NO¹⁴⁺ at a bond length of 0.1: a two-sided bound from Temple's inequality, and the terms that raise the lower bound

An electron moves around two fixed nuclei on the z axis: A, of charge 8, at z = −0.05, and B, of charge 7, at z = 0.05. Its distances are a from A and b from B. E is the ground-state energy. In atomic units, without the constant Coulomb energy between A and B,
  H = −∇²/2 + V, with V = −8/a − 7/b.
The task is to bound E from both sides, without a basis set. Proved bounds are rounded outwards at each step, starting from unrounded values. The window and the final percentages come from the printed energies, and a number after “at most” is rounded up.

Use the prolate spheroidal coordinates λ = 10(a + b) and μ = 10(a − b), and let p = λ² − μ², so that λ ≥ 1, −1 ≤ μ ≤ 1 and V = 20μ/p − 300λ/p. The lowest state is unique and has no nodes, so it is a function of λ and μ. With Δ = ∇²,
  |∇λ|² = 400(λ² − 1)/p, |∇μ|² = 400(1 − μ²)/p, ∇λ·∇μ = 0, Δλ = 800λ/p, Δμ = −800μ/p.

Let E₁ be the next level among states of this form, or the start of their continuum if there is none. On these states (H − E)(H − E₁) ≥ 0, as no level lies between. For a trial state with mean ⟨H⟩ < E₁ and variance σ² = ⟨H²⟩ − ⟨H⟩², that gives
  ⟨H⟩ − σ²/(E₁ − ⟨H⟩) ≤ E ≤ ⟨H⟩ (Temple's inequality).
E₁ may be replaced by a proved lower bound that is still above ⟨H⟩, but not by a variational estimate, which is too high. So first bound E₁ from below.

Give the nuclei shares κ₁ and κ₂ of the kinetic energy, with κ₁ + κ₂ = 1. The two parts are hydrogen-like, with levels −32/(κ₁n²) and −49/(2κ₂n²) for n ≥ 1. At the best split, these add up to −(8/n₁ + 7/n₂)²/2. By Weyl's inequality, n₁ = n₂ = 1 bounds the lowest level, and n₁ = 2, n₂ = 1 the second. This proves E₁ ≥ −60.5.

That argument ignores how much the two nuclei's lowest orbitals overlap. The Birman–Schwinger principle uses it. Let T = (k² − ∇²)/2. The eigenvalues of T⁻¹(1/a) are 1/(kn) for n ≥ 1, and the largest belongs to the Sturmian exp(−ka). So in the inner product ⟨f|T|g⟩,
  kT⁻¹(8/a + 7/b) ≤ 15/2 + (8Π₁ + 7Π₂)/2,
where Π₁ and Π₂ project on the two nuclei's Sturmians. Their overlap is O = (1 + w) exp(−w), with w = 0.1k, so the second largest eigenvalue of 8Π₁ + 7Π₂ is Λ = 7.5 − √(0.25 + 56O²). At most one level lies below −k²/2 if 15/2 + Λ/2 ≤ k. Iterate, working from unrounded values and rounding k up:
  k | O | Λ | 15/2 + Λ/2
  11 | 0.6990 | 2.2451 | 8.6226
  8.63 | 0.7860 | 1.5970 | 8.2985
  8.3 | 0.7980 | 1.5076 | 8.2538
  8.26 | 0.7994 | 1.4969 | 8.2484
  8.25 | 0.7998 | 1.4942 | 8.2471
The condition holds at k = 8.25, which proves E₁ ≥ −34.1.

The better of these is E₁ ≥ −34.1. Now take ψ = P exp(−S). For any function g,
  H(g exp(−S)) = (Wg + ∇S·∇g − Δg/2) exp(−S), with W = V + ΔS/2 − |∇S|²/2.
The variance is the mean square of Hψ/ψ − ⟨H⟩, the deviation of the local energy. Each round shows how much of it lies in a few regions, but chooses its term by scanning a fixed list of 17 terms for P and 3 for S, with S limited to three terms in all. A constant in a denominator is tried at two values, and the better is used. Terms are ranked by the lower bound that they give. The best term, one of the next four, the one with the lowest ⟨H⟩ and a few drawn at random are shortlisted and optimized more thoroughly, and the best of them is kept. A large variational calculation, which is no part of the proof, is done first to set the regions and the constants, to measure gains and to judge when to stop.
The tables below are only computed. Those of the shortlists use unrounded values, and leave out near-ties with the best. For each state that is kept, P is optimized again after S is rounded, and ⟨H⟩ and σ² are enclosed by quadrature with rigorous error bounds.

Start with S = 0.64λ + 0.06μ and P = 1. The local energy is
  W = −81.92(λ² − 1)/p − 0.72(1 − μ²)/p − 44λ/p − 4μ/p,
so its mean and variance follow from those of its terms, which are shown rounded:
  term | mean | covariances with the terms so far
  (λ² − 1)/p | 0.80691 | 0.04186
  (1 − μ²)/p | 0.19309 | −0.04186, 0.04186
  λ/p | 0.51642 | −0.04574, 0.04574, 0.1159
  μ/p | −0.01159 | 0.00096, −0.00096, −0.0081, 0.09251
Then ⟨H⟩ ≈ −88.917 and σ² ≤ 173. Temple's correction is at most 173/54.8 ≤ 3.16, which proves −92.08 ≤ E ≤ −88.91.

Round 1. Of five regions, which may overlap, those with the most variance are:
  region | probability | share of σ² | mean deviation there
  a < 0.05 | 8% | 37% | −2
  b < 0.05 | 7% | 39% | −5
  μ > 0.8 | 8% | 33% | −15
With S = αλ + βμ, some shortlisted terms for P have these values of ∇S·∇g − Δg/2:
  g = μ²/λ: (−400/λ + 400μ²/λ³ + 400αμ²/λ² + 800βμ/λ + 1200μ²/λ − 400αμ² − 800βμ³/λ)/p
  g = μ²: (400(3μ² − 1) + 800β(μ − μ³))/p
With all the parameters optimized again for each shortlisted term:
  term | its coefficient | ⟨H⟩ | σ² | lower bound
  μ²/λ in P | 0.065 | −88.9209 | 37.4 | −89.604
  μ⁴ in S | −0.039 | −89.0179 | 61.3 | −90.13
  μ² in P | 0.076 | −89.0451 | 7.67 | −89.185
  μ² in S | −0.072 | −89.0442 | 7.80 | −89.186
Keep μ² in P. Rounded, S = 0.615λ + 0.05μ and P = 1 + 0.076μ².
Then ⟨H⟩ ≈ −89.0445 and σ² ≤ 7.74. Temple's correction is at most 7.74/54.9 ≤ 0.141, which proves −89.186 ≤ E ≤ −89.044.

Round 2. Of five regions, which may overlap, those with the most variance are:
  region | probability | share of σ² | mean deviation there
  λ > 4.74 | 9% | 33% | 5.4
  μ < −0.8 | 10% | 15% | −0.4
  μ > 0.8 | 9% | 12% | −0.1
With S = αλ + βμ, some shortlisted terms for P have these values of ∇S·∇g − Δg/2:
  g = 1/(1 + λ): (400α(1 − λ²)/(1 + λ)² + 400λ/(1 + λ)² + 400(1 − λ²)/(1 + λ)³)/p
  g = μ: (400β(1 − μ²) + 400μ)/p
  g = λμ: (400αμ(λ² − 1) + 400βλ(1 − μ²))/p
  g = 1/(5 + λ − μ): (400(λ + μ)/(5 + λ − μ)² + 400α(1 − λ²)/(5 + λ − μ)² + 400β(1 − μ²)/(5 + λ − μ)² + 400(μ² − λ²)/(5 + λ − μ)³)/p
With all the parameters optimized again for each shortlisted term:
  term | its coefficient | ⟨H⟩ | σ² | lower bound
  1/(1 + λ) in P | −0.16 | −89.11158 | 0.387 | −89.1186
  μ in P | −0.019 | −89.04519 | 7.61 | −89.1838
  λμ in P | no gain (meaning under about 1% of what is left to gain)
  μ⁴ in S | no gain
  μ²/λ in P | −0.016 | −89.06344 | 5.82 | −89.1693
  1/(5 + λ − μ) in P | −1.2 | −89.09095 | 2.87 | −89.1432
Keep 1/(1 + λ) in P. Rounded, S = 0.643λ + 0.052μ and P = 1 + 0.0715μ² − 0.157/(1 + λ).
Then ⟨H⟩ ≈ −89.111485 and σ² ≤ 0.393. Temple's correction is at most 0.393/55.0 ≤ 0.00715, which proves −89.11864 ≤ E ≤ −89.11148.

Round 3. Of five regions, which may overlap, those with the most variance are:
  region | probability | share of σ² | mean deviation there
  b < 0.05 | 7% | 20% | 0.3
  λ > 4.74 | 8% | 40% | 1.4
  μ > 0.8 | 8% | 18% | −0.32
With S = αλ + βμ, some shortlisted terms for P have these values of ∇S·∇g − Δg/2:
  g = λ: (400α(λ² − 1) − 400λ)/p
  g = λ²: (400(1 − 3λ²) + 800α(λ³ − λ))/p
  g = 1/(5 + λ): (400α(1 − λ²)/(5 + λ)² + 400λ/(5 + λ)² + 400(1 − λ²)/(5 + λ)³)/p
With all the parameters optimized again for each shortlisted term:
  term | its coefficient | ⟨H⟩ | σ² | lower bound
  μ²/λ in P | no gain
  λ in P | −0.038 | −89.113656 | 0.225 | −89.11775
  μ² in S | −0.030 | −89.111740 | 0.317 | −89.11750
  λ² in P | −0.0020 | −89.113880 | 0.160 | −89.11679
  1/(5 + λ − μ) in P | −0.18 | −89.111744 | 0.359 | −89.11826
  1/(5 + λ) in P | −0.94 | −89.113947 | 0.186 | −89.11732
Keep λ² in P, although 1/(5 + λ) in P gives a lower ⟨H⟩. Rounded, S = 0.632λ + 0.052μ and P = 1 + 0.072μ² − 0.127/(1 + λ) − 0.002λ².
Then ⟨H⟩ ≈ −89.113812 and σ² ≤ 0.167. Temple's correction is at most 0.167/55.0 ≤ 0.00304, which proves −89.11686 ≤ E ≤ −89.11381.

Round 4. Of five regions, which may overlap, those with the most variance are:
  region | probability | share of σ² | mean deviation there
  b < 0.05 | 7% | 50% | 0.4
  λ > 4.74 | 7% | 23% | −0.37
  μ > 0.8 | 8% | 28% | −0.28
With S = αλ + βμ, some shortlisted terms for P have these values of ∇S·∇g − Δg/2:
  g = μ⁵: (2000(3μ⁵ − 2μ³) + 2000β(μ⁴ − μ⁶))/p
With all the parameters optimized again for each shortlisted term:
  term | its coefficient | ⟨H⟩ | σ² | lower bound
  μ⁵ in P | 0.00073 | −89.113940 | 0.121 | −89.11614
  μ in P | −0.017 | −89.113935 | 0.112 | −89.11597
  μ² in S | −0.027 | −89.113946 | 0.102 | −89.11580
  λ in P | no gain
Keep μ² in S. Rounded, S = 0.633λ + 0.052μ − 0.03μ² and P = 1 + 0.042μ² − 0.13/(1 + λ) − 0.00183λ².
Then ⟨H⟩ ≈ −89.114027 and σ² ≤ 0.0996. Temple's correction is at most 0.0996/55.0 ≤ 0.00182, which proves −89.11585 ≤ E ≤ −89.11402.

Round 5. Of five regions, which may overlap, those with the most variance are:
  region | probability | share of σ² | mean deviation there
  a < 0.05 | 8% | 28% | −0.30
  b < 0.05 | 7% | 23% | 0.22
  λ > 4.74 | 7% | 25% | −0.25
With S = αλ + βμ + γμ², some shortlisted terms for P have these values of ∇S·∇g − Δg/2:
  g = μ⁴: (800(5μ⁴ − 3μ²) + 1600β(μ³ − μ⁵) + 3200γ(μ⁴ − μ⁶))/p
  g = λ: (400α(λ² − 1) − 400λ)/p
  g = μ⁵: (2000(3μ⁵ − 2μ³) + 2000β(μ⁴ − μ⁶) + 4000γ(μ⁵ − μ⁷))/p
  g = μ³: (1200(2μ³ − μ) + 1200β(μ² − μ⁴) + 2400γ(μ³ − μ⁵))/p
  g = λ³: (1200(λ − 2λ³) + 1200α(λ⁴ − λ²))/p
  g = 1/λ: (400/λ³ + 400α/λ² − 400α)/p
With all the parameters optimized again for each shortlisted term:
  term | its coefficient | ⟨H⟩ | σ² | lower bound
  μ⁴ in P | −0.0010 | −89.113970 | 0.0967 | −89.11573
  λ in P | no gain
  μ⁵ in P | 0.00076 | −89.114007 | 0.0569 | −89.11504
  μ³ in P | 0.0013 | −89.114020 | 0.0465 | −89.11486
  λ³ in P | 0.00020 | −89.114316 | 0.0654 | −89.11550
  1/λ in P | 0.012 | −89.114248 | 0.0745 | −89.11560
Keep μ³ in P, although λ³ in P gives a lower ⟨H⟩. Rounded, S = 0.6326λ + 0.054μ − 0.03μ² and P = 1 + 0.0422μ² − 0.128/(1 + λ) − 0.0019λ² + 0.0013μ³.
Then ⟨H⟩ ≈ −89.1140097 and σ² ≤ 0.0473. Temple's correction is at most 0.0473/55.0 ≤ 8.60×10⁻⁴, which proves −89.114870 ≤ E ≤ −89.114009.

Round 6. Of five regions, which may overlap, those with the most variance are:
  region | probability | share of σ² | mean deviation there
  λ > 4.74 | 7% | 66% | −0.31
  μ < −0.8 | 10% | 13% | −0.05
  μ > 0.8 | 8% | 10% | −0.08
With S = αλ + βμ + γμ², some shortlisted terms for P have these values of ∇S·∇g − Δg/2:
  g = λμ⁴: (1200λ(3μ⁴ − 2μ²) + 1600βλ(μ³ − μ⁵) + 3200γλ(μ⁴ − μ⁶) + 400αμ⁴(λ² − 1))/p
  g = 1/(5 + λ): (400α(1 − λ²)/(5 + λ)² + 400λ/(5 + λ)² + 400(1 − λ²)/(5 + λ)³)/p
With all the parameters optimized again for each shortlisted term:
  term | its coefficient | ⟨H⟩ | σ² | lower bound
  λμ⁴ in P | −0.00048 | −89.1140331 | 0.0444 | −89.114841
  1/λ in P | 0.012 | −89.1143327 | 0.0178 | −89.114656
  1/(5 + λ) in P | −0.79 | −89.1143426 | 0.0231 | −89.114763
  λ³ in P | 0.00021 | −89.1143951 | 0.00966 | −89.114571
Keep λ³ in P. Rounded, S = 0.624λ + 0.054μ − 0.028μ² and P = 1 + 0.0445μ² − 0.1085/(1 + λ) − 0.004λ² + 0.00135μ³ + 0.00021λ³.
Then ⟨H⟩ ≈ −89.1143932 and σ² ≤ 0.00991. Temple's correction is at most 0.00991/55.0 ≤ 1.81×10⁻⁴, which proves −89.114575 ≤ E ≤ −89.114393.
The last table's best bound is within the search's tolerance of the large calculation's E, so stop here.

The window is 1.8×10⁻⁴ wide, at most 2.1×10⁻⁶ of the binding energy below the continuum at 0. The large variational calculation gives E ≈ −89.114458 and E₁ ≤ −29.6 (computed). So 64% of the window lies below E, and a better bound on E₁ could cut Temple's correction by at most 8%.